The least nuclear charge that holds seven bosons, one of charge −1, four of charge −3 and two of charge −4

In the continuum, bosons of unit mass, one of charge −1, four of charge −3 and two of charge −4, surround a fixed charge Z: H = Σ (pᵢ²/2 − Zqᵢ/rᵢ) + Σ qᵢqⱼ/rᵢⱼ, with qᵢ their charges' magnitudes. Bound Z*, the infimum of the Z at which the bottom E of its spectrum is an eigenvalue.

Bounds are rounded outwards (lower ones down, upper ones up). Gaps come from the printed bounds.

1. Lieb's argument. Let ψ be a normalizable ground state, and take the inner product of (H − E)ψ = 0 with rᵢψ, the weight being cut off far away if need be. The Hamiltonian without particle i is at least E, and the kinetic term is positive, as rp² + p²r > 0 by Hardy's inequality. So Σⱼ qᵢqⱼ⟨rᵢ/rᵢⱼ⟩ < Zqᵢ. Summed over any group, with rᵢ + rⱼ ≥ rᵢⱼ, this gives (Σq)² − Σq² < 2ZΣq. Taking in more and more of the particles:
Charge −4: Z > (8² − 2·16)/16 = 2
Charges −3 and −4: Z > (20² − (4·9 + 2·16))/40 = 8.3
All particles: Z > (21² − (1 + 4·9 + 2·16))/42 = 62/7 ≥ 8.85

2. Adding the last particle. Multiply a lowest state of the others by e^(−ζr), whose normalized density has a potential nowhere above ζ. Symmetry needn't be imposed, as the lowest energy is always bosonic. The energy changes by at most ζ²/2 − (Z − 20)ζ for a charge −1, ζ²/2 − 3(Z − 18)ζ for a charge −3 and ζ²/2 − 4(Z − 17)ζ for a charge −4. For Z > 20 each can be negative, so E lies below every threshold, and is an eigenvalue by the HVZ theorem.

Result: 8.85 ≤ Z* ≤ 20. Relative to the charge that makes it neutral, 21, the gaps are 85.7% (charge −4), 55.7% (charges −3 and −4) and 53.1% (all particles).

At Z = 22, the best ζ in step 2 shows that removal costs I ≥ 2²/2 for a charge −1, 12²/2 for a charge −3 and 20²/2 for a charge −4. The Hamiltonian without particle i is then at least E + Iᵢ, and step 1 sharpens to Σ Iᵢ⟨rᵢ⟩ < ZΣq − Σ qᵢqⱼ, over pairs. That gives 2⟨r⟩₁ + 288⟨r⟩₃ + 400⟨r⟩₄ < 22·21 − 186 = 276, where the subscript is q. So the mean radii are below 138, 0.959 and 0.69.

Second case. Bosons of unit mass, two of charge −1, four of charge −3 and four of charge −4, surround a fixed charge Z: H = Σ (pᵢ²/2 − Zqᵢ/rᵢ) + Σ qᵢqⱼ/rᵢⱼ, with qᵢ their charges' magnitudes.

1. Lieb's argument.
Charge −4: Z > (16² − 4·16)/32 = 6
Charges −3 and −4: Z > (28² − (4·9 + 4·16))/56 = 171/14 ≥ 12.21
All particles: Z > (30² − (2 + 4·9 + 4·16))/60 = 13.3

2. Adding the last particle. The energy changes by at most ζ²/2 − (Z − 29)ζ for a charge −1, ζ²/2 − 3(Z − 27)ζ for a charge −3 and ζ²/2 − 4(Z − 26)ζ for a charge −4. For Z > 29 each can be negative, so E lies below every threshold, and is an eigenvalue by the HVZ theorem.

Result: 13.3 ≤ Z* ≤ 29. Relative to the charge that makes it neutral, 30, the gaps are 76.7% (charge −4), 56.0% (charges −3 and −4) and 52.3% (all particles).

At Z = 31, the best ζ in step 2 shows that removal costs I ≥ 2²/2 for a charge −1, 12²/2 for a charge −3 and 20²/2 for a charge −4. That gives 4⟨r⟩₁ + 288⟨r⟩₃ + 800⟨r⟩₄ < 31·30 − 399 = 531, where the subscript is q. So the mean radii are below 133, 1.85 and 0.664.